Handy–Bessis bounds for the well 0.1x⁶ − x³ + 0.5x² + 8x

A particle on the whole line has H = ½p² + V, with V = 0.1x⁶ − x³ + 0.5x² + 8x and ħ = m = 1. Bound the lowest level, E₀.

Bounds, including derived ones, are rounded outwards (lower ones down, upper ones up). Widths come from the printed numbers.

The lowest state has no node, so μₜ = ∫xᵗψ dx are the moments of a positive measure. For a test function h, (H − E)h = R with
  R = −0.5h″ + (0.1x⁶ − x³ + 0.5x² + 8x − E)h.
At E = E₀, ∫Rψ dx = 0. Taking h = xᵗ gives
  0.1μₜ₊₆ − μₜ₊₃ + 0.5μₜ₊₂ + 8μₜ₊₁ − Eμₜ − 0.5t(t − 1)μₜ₋₂ = 0
With μ₀ = 1, in terms of E, μ₁, μ₂, μ₃, μ₄ and μ₅,
  μ₆ = 10E − 80μ₁ − 5μ₂ + 10μ₃
  μ₇ = 10Eμ₁ − 80μ₂ − 5μ₃ + 10μ₄
  μ₈ = 10 + 10Eμ₂ − 80μ₃ − 5μ₄ + 10μ₅
  μ₉ = 100E − 770μ₁ − 50μ₂ + 100μ₃ + 10Eμ₃ − 80μ₄ − 5μ₅

Their Hankel matrix must be positive. For instance,
  μ₄μ₆ − μ₅² = 10Eμ₄ − 80μ₁μ₄ − 5μ₂μ₄ + 10μ₃μ₄ − μ₅² ≥ 0
Where that fails, some h has R > 0, which the integral above forbids at E₀. At E = −6,
  h = x⁴ + 5x³ + 7x² + 2x + 1.4
  h″ = 12x² + 30x + 14
  R = 0.1x¹⁰ + 0.5x⁹ + 0.7x⁸ − 0.8x⁷ − 4.36x⁶ + 3.5x⁵ + 47.5x⁴ + 85.6x³ + 52.7x² + 8.2x + 1.4
R is positive, with minimum 0.15 at x ≈ −1.26. As h > 0 too, the local energy E + R/h exceeds E, and E₀ > −6 (Barta).
At E = −3,
  h = x⁶ + 7x⁵ + 14x⁴ + 3x³ − 6x² + 8x + 1
  h″ = 30x⁴ + 140x³ + 168x² + 18x − 12
  R = 0.1x¹² + 0.7x¹¹ + 1.4x¹⁰ − 0.7x⁹ − 7.1x⁸ − 1.7x⁷ + 63.1x⁶ + 140.5x⁵ + 40x⁴ − 106x³ − 37.5x² + 23x + 9
R is positive, with minimum 0.28 at x ≈ −0.448. Here h changes sign at x ≈ −1.92 and −0.115. Kept only where h < 0, so that hR < 0, the test function is a trial state of energy below E, so E₀ < −3.
The table has the best bounds found as more moments are used, each with an exactly checked h. Diagonalization guides the search for E. The interval's width is relative to the first excitation energy, E₁ − E₀ ≈ 3.78.

moments up to | matrix size | E₀ | width | seconds
x⁶ | 4 | ≥ −6.9 | — | 0.02
x⁸ | 5 | ≥ −6.9 | — | 0.02
x¹⁰ | 6 | ≥ −5.7 | — | 0.02
x¹² | 7 | [−5.6, −3.7] | 0.50 | 0.03
x¹⁴ | 8 | [−5.21, −4.51] | 0.19 | 0.04
x¹⁶ | 9 | [−4.98, −4.66] | 0.085 | 0.05
x²⁰ | 11 | [−4.909, −4.863] | 0.012 | 0.07
x²⁴ | 13 | [−4.8957, −4.8895] | 0.0016 | 0.1
x²⁸ | 15 | [−4.89153, −4.89074] | 2.1×10⁻⁴ | 0.1
x³² | 17 | [−4.891163, −4.89106] | 2.7×10⁻⁵ | 0.2
x⁴⁰ | 21 | [−4.8911387, −4.8911372] | 4.0×10⁻⁷ | 0.4

Any positive factor may multiply both the measure and the test function, which changes the recursion. With moments up to x¹⁶, and factors scaled to the diagonalized state's size:

factor | E₀ | width
exp(−0.07x²) | [−4.96, −4.69] | 0.071
exp(−0.2x²) | [−4.95, −4.76] | 0.050
exp(−0.4x²) | [−4.97, −4.844] | 0.033
exp(−0.02x⁴) | [−4.930, −4.76] | 0.045
exp(−0.05x⁴) | [−4.905, −4.84] | 0.017
exp(−0.1x⁴) | [−4.8951, −4.876] | 0.0051

With the factor exp(−0.1x⁴),
  R = −0.5h″ + 0.4x³h′ + (0.02x⁶ − x³ + 1.1x² + 8x − E)h
  0.02μₜ₊₆ − μₜ₊₃ + 0.1(4t + 11)μₜ₊₂ + 8μₜ₊₁ − Eμₜ − 0.5t(t − 1)μₜ₋₂ = 0
At E = −4.96,
  h = x⁸ + 30x⁷ + 400x⁶ + 900x⁵ − 360x⁴ − 1000x³ + 1466x² − 773x + 344
  h′ = 8x⁷ + 210x⁶ + 2400x⁵ + 4500x⁴ − 1440x³ − 3000x² + 2932x − 773
  h″ = 56x⁶ + 1260x⁵ + 12000x⁴ + 18000x³ − 4320x² − 6000x + 2932
  R = 0.02x¹⁴ + 0.6x¹³ + 8x¹² + 17x¹¹ − 32.9x¹⁰ − 295x⁹ + 774.28x⁸ + 6483.34x⁷ + 9190.88x⁶ − 2812x⁵ − 12227.2x⁴ − 3735.5x³ + 3625.76x² + 1917.92x + 240.24
R is positive, with minimum 0.50 at x ≈ −1.03. Also h > 0, so E₀ > −4.96.
At E = −4.87,
  h = x⁸ + 4x⁷ − x⁶ − 15x⁵ + 4.8x⁴ + 20x³ − 21.55x² + 17.2x − 4.19
  h′ = 8x⁷ + 28x⁶ − 6x⁵ − 75x⁴ + 19.2x³ + 60x² − 43.1x + 17.2
  h″ = 56x⁶ + 168x⁵ − 30x⁴ − 300x³ + 57.6x² + 120x − 43.1
  R = 0.02x¹⁴ + 0.08x¹³ − 0.02x¹² − 1.3x¹¹ + 0.396x¹⁰ + 25x⁹ + 47.939x⁸ − 39.476x⁷ − 159.9938x⁶ − 51.1x⁵ + 140.231x⁴ + 104.99x³ − 0.7575x² − 9.756x + 1.1447
R is positive, with minimum 0.0065 at x ≈ −1.40. Here h changes sign at x ≈ −2.51 and 0.345, so E₀ < −4.87.

moments up to | E₀ with this factor | width | seconds
x⁶ | ≥ −6.3 | — | 0.02
x⁸ | [−5.9, 7.0] | 3.4 | 0.03
x¹⁰ | [−5.29, −4.40] | 0.24 | 0.03
x¹² | [−4.97, −4.68] | 0.077 | 0.03
x¹⁴ | [−4.95, −4.874] | 0.020 | 0.04
x¹⁶ | [−4.8951, −4.876] | 0.0051 | 0.05
x²⁰ | [−4.89147, −4.8901] | 3.6×10⁻⁴ | 0.08
x²⁴ | [−4.891173, −4.89107] | 2.7×10⁻⁵ | 0.1
x²⁸ | [−4.8911412, −4.8911342] | 1.9×10⁻⁶ | 0.2
x³² | [−4.89113814, −4.89113762] | 1.4×10⁻⁷ | 0.2

E₀ is concave in the coefficient of x⁶ in V, with slope ⟨x⁶⟩. The same method gives E₀ ≥ −4.9572989 at 0.09 and E₀ ≥ −4.8290519 at 0.11. The chords to E₀ ≤ −4.89113762 at 0.1 put ⟨x⁶⟩ in [6.20, 6.62], and diagonalization gives 6.40.

Let E* be the lowest level for V = 0.1x⁶ − x³ + 0.25x² + 8x. With test functions exp(−0.1x⁴) h,
  R = −0.5h″ + 0.4x³h′ + (0.02x⁶ − x³ + 0.85x² + 8x − E)h
  0.02μₜ₊₆ − μₜ₊₃ + 0.05(8t + 17)μₜ₊₂ + 8μₜ₊₁ − Eμₜ − 0.5t(t − 1)μₜ₋₂ = 0
  μ₆ = 50E − 400μ₁ − 42.5μ₂ + 50μ₃
  μ₇ = 50Eμ₁ − 400μ₂ − 62.5μ₃ + 50μ₄
  μ₈ = 50 + 50Eμ₂ − 400μ₃ − 82.5μ₄ + 50μ₅
At E = −5.35,
  h = x⁶ + 3x⁵ − x⁴ − 4x³ + 5.8x² − 2.7x + 1.3
  h′ = 6x⁵ + 15x⁴ − 4x³ − 12x² + 11.6x − 2.7
  h″ = 30x⁴ + 60x³ − 12x² − 24x + 11.6
  R = 0.02x¹² + 0.06x¹¹ − 0.02x¹⁰ − 1.08x⁹ + 0.366x⁸ + 17.496x⁷ + 30.926x⁶ − 5.95x⁵ − 40.08x⁴ − 9.675x³ + 16.535x² + 7.955x + 1.155
R is positive, with minimum 0.045 at x ≈ −1.07. Also h > 0, so E* > −5.35.
At E = −4.7,
  h = x⁴ − 4x² + 3x + 1
  h′ = 4x³ − 8x + 3
  h″ = 12x² − 8
  R = 0.02x¹⁰ − 0.08x⁸ − 0.94x⁷ + 2.47x⁶ + 12x⁵ − 4.9x⁴ − 29.25x³ + 0.05x² + 22.1x + 8.7
R is positive, with minimum 0.31 at x ≈ −1.69. Here h changes sign at x ≈ −2.26 and −0.251, so E* < −4.7.
Moments up to x³² put E* in [−5.26513268, −5.26513228], and E* − E₀ in [−0.37399506, −0.37399414].